Ground state of 7 particles with the Yukawa repulsion exp(−r)/r on a cone

7 identical classical particles lie on the cone z = 2ρ, ρ ≤ 1 (ρ is the distance from the z axis). Each of the 21 pairs adds v = exp(−r)/r, with r the straight-line distance. Enclose the lowest energy E₀ over all configurations.

Bounds, including the cost of any other n, are rounded outwards (lower ones down, upper ones up). Gaps come from the printed bounds.

The tangent in r² at r = 1.91 gives v ≥ 0.19033 − 0.030922r² (rounded outwards). All points lie in a ball of squared radius 1.5625, so Σ_pairs r² ≤ 76.5625, and E₀ ≥ 1.62. A regular 7-gon at ρ = 1 has the distances 0.868, 1.564, 1.95. Unrounded, they give v = 0.484, 0.134, 0.0730, so E₀ ≤ 4.84.

The best of 600 numerical descents (point group Cs), with its particles grouped by place on the meridian, and with distances and energies from the unrounded positions:
particles | ρ | z | azimuths φ (°) | nearest r | Σv within
1 | 0 | 0 | – | 0.977 | 0
1 | 0.437 | 0.874 | 38 | 0.977 | 0
5 | 1 | 2 | 0 77 148 218 288 | 1.14 to 1.17 | 1.7096
Pairs between rows add 0.3851 (1 with 2), 0.2390 (1 with 3), 0.7137 (2 with 3). The total, verified and rounded up, gives E₀ ≤ 3.0474.

Let K(x, x′) = Σ_m K_m(s, s′) cos m(φ − φ′), s being the place on the meridian. If each K_m is a positive semidefinite form in a few functions of s, then Σ_ij K, with i = j included, is a sum of squares. Subtracting it and sharing the one-body terms among the pairs gives E₀ ≥ 21 min [v − 2K(x, x′) + W(x) + W(x′)] with W = −K(x, x)/6. With functions adapted to the trial configuration above, a semidefinite program picks K at sampled positions, and the minimum is then bounded rigorously on small cells that cover all positions. Its dual, the relaxed optimum, is a pair distribution that no configuration need have. The table gives its (uncertified) particle count and mean z in zones cut midway between the rows above, omitting zones with under 0.01 and merging neighbours whose means nearly coincide. Gaps are relative to 7a|v′(a)| = 4.20, with a = 1.14 the median nearest distance.
functions for m = 0, 1, … | relaxed optimum | lower bound | gap | seconds
3 1 | 1 at ≈0, 6 at 2 | 2.341 | 17% | 6.5
4 2 1 | 1.06 at ≈0, 0.61 at 0.93, 5.33 at 2 | 2.906 | 3.4% | 5.5
6 4 2 1 1 | 1 at ≈0, 1 at 0.88, 5 at 2 | 3.0419 | 0.13% | 8.1
8 6 4 3 2 1 1 | 1 at ≈0, 1 at 0.88, 5 at 2 | 3.0442 | 0.076% | 7.7
10 8 7 6 4 3 3 2 1 1 | 1 at ≈0, 1 at 0.88, 5 at 2 | 3.0445 | 0.069% | 7.4

A harmonic costs nothing on a thin ring where its own sum vanishes. On the trial's largest row, the unrounded angles give Σ_ij cos m(φ − φ′) = 0.01, 0.003, 0.01, 0.21, 24.26, 0.54, 0.03, 0.08, 0.97 for m = 1 to 9. Of the best kernel's gap of 0.0029 (with shares from unrounded values), 75% is the trial's Σ_ij K, led by m = 4 (31%), m = 1 (28%) and m = 9 (10%). Passing from sampled positions to whole cells loses 18%, and the rest is pairs above the minimum.

The number n of particles with z < 1.4375 is 2 in the trial and 2 in the best kernel's relaxed optimum. Once n is fixed, pairs with two, one or no particles there can have separate minima. For n = 2 a new kernel gives 1 × 0.051375 + 10 × 0.1535148 + 10 × 0.1458082 ≥ 3.0446. One more kernel is made for n = 0 to 1 together and one for n = 3 to 7 together (21 s in all), and each n takes the best bound from any kernel, the earlier ones included:
n | E, at least
0 | 4.3849
1 | 3.3085
2 | 3.0446
3 | 3.2686
4 | 3.5362
5 to 7 | 3.7278
Every ground state thus has n = 2, and any other n costs at least 0.22 more. In all, 3.0446 ≤ E₀ ≤ 3.0474, a gap of 0.067% against the tangent's 34%.